Casimir bounds for spins 3/2 and 2 on a polyhedron of 6 triangles, 2 hexagons and 2 heptagons

Sites 1, 2, 4…13 have spin s = 2; sites 3, 14 have spin s = 3/2. H = Σ J Sᵢ·Sⱼ over 22 bonds:
J = 3 on 1–9, 5–8, 7–8, 9–11
J = 2 on 2–3, 3–4, 8–9, 12–14, 13–14
J = 1 on 3–14
J = −1 on 1–2, 1–10, 2–4, 4–5, 5–6, 6–7, 6–8, 7–13, 9–10, 10–11, 11–12, 12–13
Bound E₀, the lowest of its 3.9×10⁹ energies, by splitting H into solvable pieces.

Bounds are rounded outwards (lower ones down, upper ones up). Gaps, the slack and its shares come from the printed numbers.

If H is a sum of pieces, E₀ is at least the sum of their lowest eigenvalues. S(A) sums the spins on the sites A, so S(A)² = Σ s(s+1) + 2Σ Sᵢ·Sⱼ. Two such spins of sizes a and b, coupled to c (written a ⊗ b → c), have S(A)·S(B) = [c(c+1) − a(a+1) − b(b+1)]/2. Images are under the 4 symmetries generated by (1 5)(2 4)(6 10)(7 11)(8 9)(12 13) and (1 11)(2 12)(3 14)(4 13)(5 7).

Minimizing each bond, E₀ ≥ −12×2×2 − 4×3×2×(2 + 1) − 4×2×(3/2)×(2 + 1) − (3/2)×(3/2 + 1) − 2×2×(2 + 1) = −171.75. That would need S₈·S(5,7,9) = −3×6 = −18, below its minimum −14.

A star is a site with some of its neighbours. A linear program shares the couplings among stars:
  0.5 S₃·S(2,4,14) ≥ −0.5×(3/2)×(11/2 + 1) = −4.875; likewise S₁₄·S(3,12,13)
  S₈·S(5,7,9) ≥ −2×(6 + 1) = −14; likewise S₉·S(1,8,11)
  1.5 S₃·S(2,4) ≥ −1.5×(3/2)×(4 + 1) = −11.25; likewise S₁₄·S(12,13)
  2 S₈·S(5,7) ≥ −2×2×(4 + 1) = −20; likewise S₉·S(1,11)
  −S₁·S₂ ≥ −2×2 = −4; likewise S₄·S₅, S₇·S₁₃ and S₁₁·S₁₂
  −S₁·S₁₀ ≥ −2×2 = −4; likewise S₅·S₆, S₆·S₇ and S₁₀·S₁₁
  −S₂·S₄ ≥ −2×2 = −4; likewise S₁₂·S₁₃
  −S₆·S₈ ≥ −2×2 = −4; likewise S₉·S₁₀
Pairs in several pieces get their full J: 2 + 1 = 3 on 1–9; 1.5 + 0.5 = 2 on 2–3; 2×0.5 = 1 on 3–14; 2×1 = 2 on 8–9 (and pairs equivalent by symmetry). So E₀ ≥ −2×4.875 − 2×14 − 2×11.25 − 2×20 − 4×4 − 4×4 − 2×4 − 2×4 = −148.25. Triangles such as S(1,9,10)² gain nothing. Bicliques such as S(1,11)·S(9,10) gain nothing.

S(A)², S(B)² and S(A)·S(B) commute, so mixed pieces are solvable too, bonded or not:
  −(1/3) S(1,5)·S(2,4) + (2/9) S(1,5)² + (1/15) S(2,4)² is least at 3 ⊗ 4 → 7: −(1/3)×12 + (2/9)×12 + (1/15)×20 = 0 [2 images]
  −(4/9) S(1,9)·S(5,8) + (8/45) S(1,9)² + (8/45) S(5,8)² is least at 4 ⊗ 4 → 8: −(4/9)×16 + (8/45)×20 + (8/45)×20 = 0 [2 images]
  (1/2) S₃·S(2,4,14) ≥ −(1/2)×(3/2)×(11/2 + 1) = −39/8; likewise S₁₄·S(3,12,13)
  −S₆·S(5,7,8) + (1/3) S(5,7,8)² is least at 2 ⊗ 3 → 5: −6 + (1/3)×12 = −2 [2 images]
  (13/9) S₈·S(5,7,9) + (2/9) S(5,7,9)² is least at 2 ⊗ 6 → 4: (13/9)×(−14) + (2/9)×42 = −98/9 [2 images]
  −(2/3) S₂·S(1,4) + (1/6) S(1,4)² is least at 2 ⊗ 4 → 6: −(2/3)×8 + (1/6)×20 = −2 [4 images]
  (3/2) S₃·S(2,4) + (1/10) S(2,4)² is least at 3/2 ⊗ 4 → 5/2: (3/2)×(−15/2) + (1/10)×20 = −37/4 [2 images]
  (8/15) S₈·S(5,7) − (5/9) S(5,7)² is least at 2 ⊗ 4 → 2: (8/15)×(−10) − (5/9)×20 = −148/9 [2 images]
Pairs in several pieces get their full J: −1/3 − 2/3 = −1 on 1–2; 1/3 − 1/3 = 0 on 1–4; 4/9 − 4/9 = 0 on 1–5, 1–8; 13/9 + 2/3 + 8/15 + 16/45 = 3 on 1–9; 2/3 + 4/9 − 10/9 = 0 on 1–11; 3/2 + 1/2 = 2 on 2–3; 1/5 + 2/15 − 2×2/3 = −1 on 2–4; 2×1/2 = 1 on 3–14; 2×13/9 − 2×4/9 = 2 on 8–9 (and pairs equivalent by symmetry). Subtract the squares' s(s+1) terms, (244/45)×6 = 488/15. So E₀ ≥ −2×39/8 − 2×2 − 2×98/9 − 4×2 − 2×37/4 − 2×148/9 − 488/15 = −2549/20.

Any state's mean energy bounds E₀ from above. A collinear state with 3, 5, 6, 7, 9, 12, 13 down frustrates 4–5, 6–8, 9–10, 11–12 and gives −4×12 − 8 − 4×6 − 8×4 − 2.25 + 4×4 = −98.25. In a coupled state Sᵢ acts as gᵢS(A) (projection theorem), with g = 1 at first. Joining A to B adds the energy K times the product S(A)·S(B), where K = Σ J gᵢgⱼ over the bonds between them:
  Align S(1,11) to 4: g = 1/2.
  Align S(2,4) to 4: g = 1/2, inner bonds −1×4 = −4.
  Align S(5,7) to 4: g = 1/2.
  Align S(12,13) to 4: g = 1/2, inner bonds −1×4 = −4.
  S(1,11) with S₉, 4 ⊗ 2 → 2: product (6 − 20 − 6)/2 = −10, K = 2×3×(1/2) = 3, energy −30; g scales by (20 − 10)/6 = 5/3 and −2/3.
  S(1,9,11) with S₁₀, 2 ⊗ 2 → 4: product (20 − 6 − 6)/2 = 4, K = −2×1×(5/6) − 1×(−2/3) = −1, energy −4; g scales by 1/2 and 1/2.
  S(5,7) with S₈, 4 ⊗ 2 → 2: product (6 − 20 − 6)/2 = −10, K = 2×3×(1/2) = 3, energy −30; g scales by (20 − 10)/6 = 5/3 and −2/3.
  S(12,13) with S₁₄, 4 ⊗ 3/2 → 5/2: product (8.75 − 20 − 3.75)/2 = −7.5, K = 2×2×(1/2) = 2, energy −15; g scales by (20 − 7.5)/8.75 = 10/7 and −3/7.
  S(5,7,8) with S₆, 2 ⊗ 2 → 4: product (20 − 6 − 6)/2 = 4, K = −2×1×(5/6) − 1×(−2/3) = −1, energy −4; g scales by 1/2 and 1/2.
  S(1,9,10,11) with S(5,6,7,8), 4 ⊗ 4 → 6: product (42 − 20 − 20)/2 = 1, K = 2×(−1/3)×(−1/3) = 2/9, energy 2/9; g scales by 1/2 and 1/2.
  S(2,4) with S₃, 4 ⊗ 3/2 → 5/2: product (8.75 − 20 − 3.75)/2 = −7.5, K = 2×2×(1/2) = 2, energy −15; g scales by (20 − 7.5)/8.75 = 10/7 and −3/7.
  S(1,5…11) with S(12,13,14), 6 ⊗ 5/2 → 17/2: product (80.75 − 42 − 8.75)/2 = 15, K = −2×1×(5/24)×(5/7) = −25/84, energy −125/28; g scales by (42 + 15)/80.75 = 12/17 and 5/17.
  S(1,5…14) with S(2,3,4), 17/2 ⊗ 5/2 → 11: product (132 − 80.75 − 8.75)/2 = 21.25, K = −2×1×(5/34)×(5/7) + 1×(−3/7)×(−15/119) = −130/833, energy −325/98.
So E₀ ≤ −4×4 − 2×30 − 2×15 + 2/9 − 125/28 − 325/98 < −113.55, with S = 11.

method | certified E₀ | relative gap to −117.73
22 bonds | ≥ −171.75 | 46%
+ 70 stars | ≥ −148.25 | 26%
+ 6 triangles | ≥ −148.25 | 26%
+ 2 bicliques | ≥ −148.25 | 26%
18 pieces as above | ≥ −127.45 | 8.3%
best mixed pieces found on pairs, ≤ 6 connected sites, stars or bicliques (0.3 s) | ≥ −127.21 | 8.1%
SDP, ⟨O†O⟩ ≥ 0 for O linear in the spins (29 moments, <0.1 s) | ≥ −155.70 | 32%
SDP, O quadratic (1137 moments, 2 s) | ≥ −119.14 | 1.2%
collinear | ≤ −98.25 | 17%
coupled | ≤ −113.55 | 3.6%
matrix-product state (80 multiplets kept, S = 11, 5 s) | ≤ −117.73 | 0

Uncertified ⟨Sᵢ·Sⱼ⟩, averaged over images, in the matrix-product state (coupled state in brackets): 2.56 (2.23) on 1–2, −4.75 (−5.00) on 1–9, 3.49 (3.33) on 1–10, −3.66 (−3.75) on 2–3, 3.76 (4.00) on 2–4, 0.47 (1.15) on 3–14, −2.73 (−2.67) on 6–8, −2.86 (0.11) on 8–9. The last split's slack, −117.73 + 127.45 = 9.72, divides among its pieces by how far their means in that state (from unrounded correlations) exceed their minima:
piece | mean | minimum | share with images
0.5 S₃·S(2,4,14) | −3.42 | −4.875 | 30%
−(4/9) S(1,9)·S(5,8) + (8/45) S(1,9)² + (8/45) S(5,8)² | 0.98 | 0 | 20%
−(1/3) S(1,5)·S(2,4) + (2/9) S(1,5)² + (1/15) S(2,4)² | 0.70 | 0 | 14%
−(2/3) S₂·S(1,4) + (1/6) S(1,4)² | −1.72 | −2 | 12%
(13/9) S₈·S(5,7,9) + (2/9) S(5,7,9)² | −10.33 | −98/9 | 11%
(8/15) S₈·S(5,7) − (5/9) S(5,7)² | −16.14 | −148/9 | 6%
1.5 S₃·S(2,4) + 0.1 S(2,4)² | −9.02 | −9.25 | 5%
−S₆·S(5,7,8) + (1/3) S(5,7,8)² | −1.925 | −2 | 2%